⁹⁶Zr in the d5/2–s1/2–d3/2–g7/2 shell model with pairing and quadrupole forces

⁹⁶Zr is modelled as six neutrons outside an inert ⁹⁰Zr core, in the finite basis of the orbits 1d5/2, 2s1/2, 1d3/2 and 0g7/2 at ε = 0, 1.2, 2 and 2.2 MeV. They interact only through pairing of time-reversed states, with G = 0.2 MeV (so that a J = 0 pair in one orbit gains (j + ½)G), and the force −0.04 MeV·(r₁r₂/b²)² P₂(cos θ₁₂) between distinct nucleons, for oscillator orbitals of length b. Bound the ground-state energy E, the lowest of 3,952 levels.

After allowing for any numerical error, bounds are rounded outwards (lower ones down, upper ones up). Gaps come from the printed numbers, and each set of other percentages is rounded to sum to 100%, counting any unlisted rest.

Some diagonal elements of the interaction V, in MeV:
d5/2–d5/2, J = 0, 2, 4: −0.88, −0.03, 0.14
d5/2–s1/2, J = 2, 3: −0.04, 0.22
d5/2–d3/2, J = 1…4: −0.17, −0.02, 0.20, −0.04
s1/2–s1/2, J = 0: −0.20
s1/2–d3/2, J = 1, 2: 0.22, 0.04
d3/2–d3/2, J = 0, 2: −0.64, 0.15
Between J = 0 pairs in d5/2, s1/2, d3/2, g7/2, V ≈ [−0.88, −0.73, −0.57, −0.72; −0.73, −0.20, −0.60, −0.40; −0.57, −0.60, −0.64, −0.83; −0.72, −0.40, −0.83, −1.09].

Average over all determinants of (d5/2)⁶. Pair counts times means of the unrounded V are 15·0.015 for d5/2–d5/2. With Σε = 0, this centroid gives E ≤ 0.23.

H is the sum over 15 pairs of V + (ε₁ + ε₂)/5, whose lowest eigenvalues are at least −2.203 (J = 0), −0.277 (J = 2), −0.011 (J = 4) and 0.042 (J = 0). So E ≥ 15·(−2.203) ≥ −33.05. By Yang's bound one pair state holds at most 6·16/(2·20) = 12/5 pairs, so filling the multiplets gives E ≥ (12/5)·(−2.203) + 12·(−0.277) + (3/5)·(−0.011) ≥ −8.62.

Minimizing ⟨H⟩ over two-body density matrices that obey necessary conditions gives a lower bound. Coupled to good angular momentum, the matrix has 94 entries. D, Q and G require ⟨O†O⟩ ≥ 0 for O = aa, a†a† and a†a, and T1 and T2 require ⟨O†O + OO†⟩ ≥ 0 for a†a†a† and a†a†a, in blocks labelled by the rank of O. Where a row's optimum clearly violates a block not yet imposed, one is named.
conditions | blocks, largest size | E ≥ | gap | violated eigenvalue | time
D | 7, 8 | −33.05 | 2871% | G(1): −1.7 | 30 ms
DQ | 14, 8 | −33.05 | 2871% | G(1): −1.7 | 50 ms
DG | 15, 13 | −1.34 | 40% | T2(7/2): −0.080 | 80 ms
DQG | 22, 13 | −1.34 | 40% | T2(7/2): −0.080 | 0.1 s
+T1 | 31, 28 | −1.31 | 38% | T2(1/2): −0.051 | 0.3 s
+T2 | 41, 89 | −1.02 | 12% | – | 2 s
From above, Hartree–Fock (60 ms) gives 0.23, seniority 0 (15 states, 10 ms) gives −0.76 and diagonalization (3,952 states, 0.2 s) gives −0.89. So −1.02 ≤ E ≤ −0.89 MeV, with the lower bound from the +T2 row, whose own certificate isn't printed. Gaps to that upper bound are shares of 1.12 MeV, the trial state's gain below the centroid.

In the trial state, the DQG certificate's squares make up its gap of 0.45 MeV (D 53%, G 47%). Of its 8 G blocks, these matter most. Listed, from unrounded values, are the lowest eigenvalue at the DQ optimum, the MeV lost if the block is dropped, its squares' value in the trial state, and the main transitions in its leading square.
block | eigenvalue | loss | value | transitions
(1) | −1.74 | 0.76 | 0.02 | 48% g7/2→g7/2, 41% d5/2→d5/2, 4% g7/2→d5/2
(3) | −1.74 | 0.70 | 0.06 | 29% d3/2→d3/2, 20% d5/2→d5/2, 12% s1/2→d5/2
(2) | −1.72 | 0.20 | 0.09 | 31% d3/2→d5/2, 19% g7/2→d5/2, 18% s1/2→d5/2
(4) | −1.37 | 0.097 | 0.03 | 41% d3/2→d5/2, 31% g7/2→s1/2, 16% g7/2→d5/2
(5) | −1.74 | 0.014 | 0.01 | 41% g7/2→d3/2, 24% d3/2→g7/2, 21% g7/2→g7/2

The orbits' occupations (uncertified), and the number of pairs in the fullest J = 0 state, with I the total spin:
optimum | d5/2 | s1/2 | d3/2 | g7/2 | pairs | ⟨I²⟩
DQ | 2.61 | 0.85 | 1.10 | 1.44 | 15.00 | −201.0
DQG | 4.19 | 0.41 | 0.60 | 0.80 | 1.81 | 0.1
+T1 | 4.21 | 0.41 | 0.56 | 0.82 | 1.83 | 0.03
+T2 | 4.60 | 0.35 | 0.42 | 0.62 | 1.66 | 0.2
Hartree–Fock | 6.00 | 0 | 0 | 0 | 1.00 | 0
seniority 0 | 4.96 | 0.33 | 0.31 | 0.40 | 1.59 | 0
diagonalization | 4.78 | 0.35 | 0.38 | 0.49 | 1.61 | 0

The lowest level of each of these spins, with the same H, has these two lower bounds and upper bound:
I | DQG | +T2 | E ≤
0 | −1.33 | −0.99 | −0.89
2 | −1.20 | −0.81 | 1.11
4 | −0.80 | −0.20 | 1.51
6 | −0.06 | 0.83 | 1.90
8 | 1.07 | 2.28 | 3.85
10 | 2.59 | 4.21 | 4.61
Above the I = 0 level, I = 2 lies at 0.08 to 2.10, I = 4 lies at 0.69 to 2.50 and I = 6 lies at 1.72 to 2.89 MeV, and I = 8 and 10 lie above it too.